Critical couplings of two, three and many bosons with the attraction (1 + r)e^(−r)

In the 3D continuum (ħ = 1), N bosons have H = Σ pᵢ²/2 − gΣ v(rᵢⱼ), with v = (1 + r)e^(−r). Let g(N) be the infimum of the g at which H takes negative values. Bound g(3), and compare with g(2).

Final and intermediate bounds are rounded outwards (lower ones down, upper ones up), with the terms of ⟨v⟩ rounded down and the closing ranges of g inwards. Gaps come from the printed bounds.

1. Reduction to a pair. Since Σ pᵢ² ≥ Σ (pᵢ − pⱼ)²/N, H is at least 2/N of a sum of two-body Hamiltonians with coupling Ng/2. So g(N) ≥ 2g(2)/N. As v ≥ 0, by Birman and Schwinger 1/g(2) is the largest eigenvalue of the s-wave kernel K = √v(r)·min(r, r′)·√v(r′) on r > 0. No eigenvalue is negative, so the largest lies between tr K²/tr K and √(tr K²) ≤ tr K.

2. The trace. tr K = ∫rv dr = 1 + 2 = 3, so g(2) ≥ 0.3333 and g(3) ≥ 2·0.3333/3 = 0.2222.

3. The trace of the square. tr K² = 2∫vI dr, where I = ∫₀ʳ s²v ds = 8 − (8 + 8r + 4r² + r³)e^(−r). Collecting equal exponents, tr K² = 2(16 − 109/8) = 19/4. So 0.4588 ≤ 1/√(tr K²) ≤ g(2) ≤ tr K/tr K² ≤ 0.6316, and g(3) ≥ 2·0.4588/3 = 1147/3750 ≥ 0.3058.

4. Three bosons. In exp(−(1/6)(r₁₂ + r₁₃ + r₂₃)), integrating out the third particle gives r₁₂ the density (8r²/189 + 8r³/567 + 8r⁴/5103)e^(−2r/3), so ⟨v⟩ ≥ 0.01828 + 0.04388 + 0.02925 + 0.00877 = 0.10018. By parts, the kinetic energy for each pair is (1/6)⟨1/r⟩ = 5/126, and ⟨H⟩ < 0 once g⟨v⟩ exceeds it. So g(3) ≤ (5/126)/0.10018 ≤ 0.3962.

5. Many bosons. With all in e^(−3r/8), r₁₂ has the density (27r²/1024 + 81r³/4096 + 81r⁴/16384)e^(−3r/4), so ⟨v⟩ ≥ 0.009839 + 0.029518 + 0.036145 + 0.020654 = 0.096156. The relative kinetic energy is (9/128)(N − 1), against gN(N − 1)⟨v⟩/2. So N·g(N) ≤ (9/64)/0.096156 ≤ 1.463, while step 1 gives N·g(N) ≥ 0.9176.

Result: 0.3058 ≤ g(3) ≤ 0.3962. Relative to the lower bound on g(2), 0.4588, the gaps are 37.9% (trace) and 19.7% (trace of the square). For 0.3962 < g < 0.4588, three bind and two don't. For 0.2926 < g < 0.3058, five have negative energy and three don't. Numerically g(2) ≈ 0.4673 (uncertified).

Second case. N bosons have H = Σ pᵢ²/2 − gΣ v(rᵢⱼ), with v = (1 + 2r)e^(−r).

1. Reduction to a pair. As in the last case.

2. The trace. tr K = ∫rv dr = 1 + 4 = 5, so g(2) ≥ 0.2 and g(3) ≥ 2·0.2/3 = 2/15 ≥ 0.1333.

3. The trace of the square. tr K² = 2∫vI dr, where I = ∫₀ʳ s²v ds = 14 − (14 + 14r + 7r² + 2r³)e^(−r). Collecting equal exponents, tr K² = 2(42 − 141/4) = 27/2. So 0.2721 ≤ 1/√(tr K²) ≤ g(2) ≤ tr K/tr K² ≤ 0.3704, and g(3) ≥ 2·0.2721/3 = 0.1814.

4. Three bosons. In exp(−(1/8)(r₁₂ + r₁₃ + r₂₃)), integrating out the third particle gives r₁₂ the density (r²/56 + r³/224 + r⁴/2688)e^(−r/2), so ⟨v⟩ ≥ 0.010582 + 0.047619 + 0.029394 + 0.007838 = 0.095433. By parts, the kinetic energy for each pair is (1/8)⟨1/r⟩ = 5/224, and ⟨H⟩ < 0 once g⟨v⟩ exceeds it. So g(3) ≤ (5/224)/0.095433 ≤ 0.2339.

5. Many bosons. With all in e^(−r/3), r₁₂ has the density (r²/54 + r³/81 + 2r⁴/729)e^(−2r/3), so ⟨v⟩ ≥ 0.008 + 0.0384 + 0.0512 + 0.03072 = 0.12832. The relative kinetic energy is (1/18)(N − 1), against gN(N − 1)⟨v⟩/2. So N·g(N) ≤ (1/9)/0.12832 ≤ 0.8659, while step 1 gives N·g(N) ≥ 0.5442.

Result: 0.1814 ≤ g(3) ≤ 0.2339. Relative to the lower bound on g(2), 0.2721, the gaps are 37.0% (trace) and 19.3% (trace of the square). For 0.2339 < g < 0.2721, three bind and two don't. For 0.1732 < g < 0.1814, five have negative energy and three don't. Numerically g(2) ≈ 0.2768 (uncertified).

Third case. N bosons have H = Σ pᵢ²/2 − gΣ v(rᵢⱼ), with v = (1 + 3r)e^(−r).

1. Reduction to a pair. As in the last case.

2. The trace. tr K = ∫rv dr = 1 + 6 = 7, so g(2) ≥ 0.1428 and g(3) ≥ 2·0.1428/3 = 0.0952.

3. The trace of the square. tr K² = 2∫vI dr, where I = ∫₀ʳ s²v ds = 20 − (20 + 20r + 10r² + 3r³)e^(−r). Collecting equal exponents, tr K² = 2(80 − 533/8) = 107/4. So 0.1933 ≤ 1/√(tr K²) ≤ g(2) ≤ tr K/tr K² ≤ 0.2617, and g(3) ≥ 2·0.1933/3 ≥ 0.1288.

4. Three bosons. In exp(−(1/8)(r₁₂ + r₁₃ + r₂₃)), integrating out the third particle gives r₁₂ the density (r²/56 + r³/224 + r⁴/2688)e^(−r/2), so ⟨v⟩ ≥ 0.01058 + 0.06878 + 0.04350 + 0.01175 = 0.13461. By parts, the kinetic energy for each pair is (1/8)⟨1/r⟩ = 5/224, and ⟨H⟩ < 0 once g⟨v⟩ exceeds it. So g(3) ≤ (5/224)/0.13461 ≤ 0.1659.

5. Many bosons. With all in e^(−r/3), r₁₂ has the density (r²/54 + r³/81 + 2r⁴/729)e^(−2r/3), so ⟨v⟩ ≥ 0.008 + 0.0528 + 0.07424 + 0.04608 = 0.18112. The relative kinetic energy is (1/18)(N − 1), against gN(N − 1)⟨v⟩/2. So N·g(N) ≤ (1/9)/0.18112 ≤ 0.6135, while step 1 gives N·g(N) ≥ 0.3866.

Result: 0.1288 ≤ g(3) ≤ 0.1659. Relative to the lower bound on g(2), 0.1933, the gaps are 36.6% (trace) and 19.2% (trace of the square). For 0.1659 < g < 0.1933, three bind and two don't. For 0.1227 < g < 0.1288, five have negative energy and three don't. Numerically g(2) ≈ 0.1965 (uncertified).